A one-particle bond with moving nuclei: masses 60, 30 and 1 and charges 1/2, 1/2 and −1

In the 3D continuum (ħ = 1), three particles with masses 60, 30 and 1 and charges 1/2, 1/2 and −1 have
H = p₁²/120 + p₂²/60 + p₃²/2 + 1/(4r₁₂) − 1/(2r₁₃) − 1/(2r₂₃).
E is the bottom of the spectrum at zero total momentum.

Final and intermediate bounds are rounded outwards (lower ones down, upper ones up) unless uncertified, with their coefficients and those of P rounded in the safe direction. The gap comes from the printed bounds.

1. Trial states. Any state's mean energy bounds E from above. With R = r₁₂, take ψ² = Rⁿ exp(−r₁₃ − r₂₃ − (b − 1)R). Integrating out particle 3 leaves R the weight (3 + 3R + R²)Rⁿ⁺²e^(−bR), and a factor 1/r₁₃ replaces the bracket by 3 + 3R. Below, the integrals are in units of n!/bⁿ⁺¹. By parts, ψ = e^(−F) has ⟨pᵢ²⟩ = ⟨∇ᵢ²F⟩/2. With ⟨1/r₂₃⟩ = ⟨1/r₁₃⟩, that gives ⟨p₃²⟩ = ⟨1/r₁₃⟩ and ⟨p₁²⟩ = ⟨p₂²⟩ = ⟨2/r₁₃ + 2(b − 1)/R − n/R²⟩/4. The kinetic energy is T = 0.5125⟨1/r₁₃⟩ + (2(b − 1)⟨1/R⟩ − n⟨1/R²⟩)/160, and the net attraction is V = ⟨1/r₁₃⟩ − (1/4)⟨1/R⟩. The best dilation gives −V²/(4T). A scan up to n = 24 suggests the last of these:
n = 0, b = 1.7: the norm is 6/1.7² + 18/1.7³ + 24/1.7⁴ ≈ 8.61340, and ⟨1/r₁₃⟩ ≈ (6/1.7² + 18/1.7³)/8.61340 ≈ 0.66639 and ⟨1/R⟩ ≈ (3/1.7 + 6/1.7² + 6/1.7³)/8.61340 ≈ 0.58770.
So T ≤ 0.34667, V ≥ 0.51946 and E ≤ −0.51946²/(4·0.34667) ≤ −0.19459.
n = 2, b = 2.9: the norm is 36/2.9² + 180/2.9³ + 360/2.9⁴ ≈ 16.75091, and ⟨1/r₁₃⟩ ≈ (36/2.9² + 180/2.9³)/16.75091 ≈ 0.696141, ⟨1/R⟩ ≈ (9/2.9 + 36/2.9² + 60/2.9³)/16.75091 ≈ 0.587681 and ⟨1/R²⟩ ≈ (3 + 9/2.9 + 12/2.9²)/16.75091 ≈ 0.449547.
So T ≤ 0.36512, V ≥ 0.54922 and E ≤ −0.54922²/(4·0.36512) ≤ −0.20653.
n = 6, b = 5: the norm is 168/5² + 1512/5³ + 5040/5⁴ = 26.88, and ⟨1/r₁₃⟩ ≈ (168/5² + 1512/5³)/26.88 ≈ 0.7, ⟨1/R⟩ ≈ (21/5 + 168/5² + 504/5³)/26.88 ≈ 0.55625 and ⟨1/R²⟩ ≈ (3 + 21/5 + 56/5²)/26.88 ≈ 0.35119.
So T ≤ 0.37340, V ≥ 0.56093 and E ≤ −0.56093²/(4·0.37340) ≤ −0.21066.

2. Fixed nuclei, from below. Dropping p₁² and p₂² can only lower E (Brattsev and Epstein). With r₁ and r₂ for r₁₃ and r₂₃, in units of length 2, E is at least 1/4 times the least value of ε + 0.5/R, where ε is the lowest level of h = −∇²/2 − 1/r₁ − 1/r₂ with centres R apart. Put ξ = (r₁ + r₂)/R, η = (r₂ − r₁)/R, x = η² and ψ = (ξ + c)^σ·e^(−pξ)P(x), with σ = 2R/(2p) − 1. Then hψ/ψ + 2p²/R² = (GP/P − f)/(2r₁r₂), where y = 1/(ξ + c),
f = σ[2pc + σ + 1 − 2(p(c² − 1) + cσ)y + (σ − 1)(c² − 1)y²] and GP = (1 − x)(p²P − 2P′ − 4xP″) + 4xP′.
By Barta's inequality, P > 0 and GP ≥ P·max f prove that h is at least −2p²/R². P comes from the power series, and a polynomial is nonnegative on [0, 1] if its coefficients' running sums are.
R = 0.8, p = 0.708: σ = 1.6/1.416 − 1 ≈ 0.12994, and c = 0.93 gives f ≤ 0.3180 − 0.0065y + 0.0153y² ≤ 0.3188 for 0 < y ≤ 1/1.93. P = 1 + 0.09x has GP − 0.3188P = 0.002464 + 0.05515776x − 0.04511376x² ≥ 0. So R²ε ≥ −1.002528.
R = 1.5, p = 1.19: σ = 3/2.38 − 1 ≈ 0.26050, and c = 0.9 gives f ≤ 0.887 − 0.004y + 0.037y² ≤ 0.896 for 0 < y ≤ 1/1.9. P = 1 + 0.26x + 0.02x² has GP − 0.896P = 0.0001 + 0.039126x + 0.042216x² − 0.028322x³ ≥ 0. So R²ε ≥ −2.8322.
R = 2.7, p = 1.88: σ = 5.4/3.76 − 1 ≈ 0.43617, and c = 0.9 gives f ≤ 2.103 − 0.030y + 0.047y² ≤ 2.103 for 0 < y ≤ 1/1.9. P = 1 + 0.71x + 0.14x² has GP − 2.103P = 0.0114 + 0.061894x + 0.490972x² − 0.494816x³ ≥ 0. So R²ε ≥ −7.0688.

3. Between those distances. R²ε is concave, since in units of R the operator R²h is linear in R. So it lies above its chords, and for U = ε + 0.5/R:
R ≤ 0.50: the united atom gives R²ε ≥ −2R², and U ≥ −1.
0.50 to 0.8: R²ε ≥ 0.338 − 1.676R, so U ≥ 0.338/R² − 1.176/R ≥ −1.023, with the minimum at R ≈ 0.575.
0.8 to 1.5: R²ε ≥ 1.088 − 2.614R, so U ≥ 1.088/R² − 2.114/R ≥ −1.027, with the minimum at R ≈ 1.03.
1.5 to 2.7: R²ε ≥ 2.464 − 3.531R, so U ≥ 2.464/R² − 3.031/R ≥ −0.933, with the minimum at R ≈ 1.63.
R ≥ 2.7: ε rises with R (Lieb and Simon), so U ≥ −7.0688/2.7² ≥ −0.970.
So E ≥ −(1/4)·1.027 = −0.25675.

Result: −0.25675 ≤ E ≤ −0.21066. The gap is 21.9% of the trial state's total binding, 0.21066. The continuum starts with the atom of particles 1 and 3, at −(60/61)·(1/2)²/2 = −15/122. So the system is bound by at least 0.08770, against 0.07163 from n = 0. The exact fixed-nucleus curve, which guided each R and p, would give −0.238 as the lower bound (uncertified).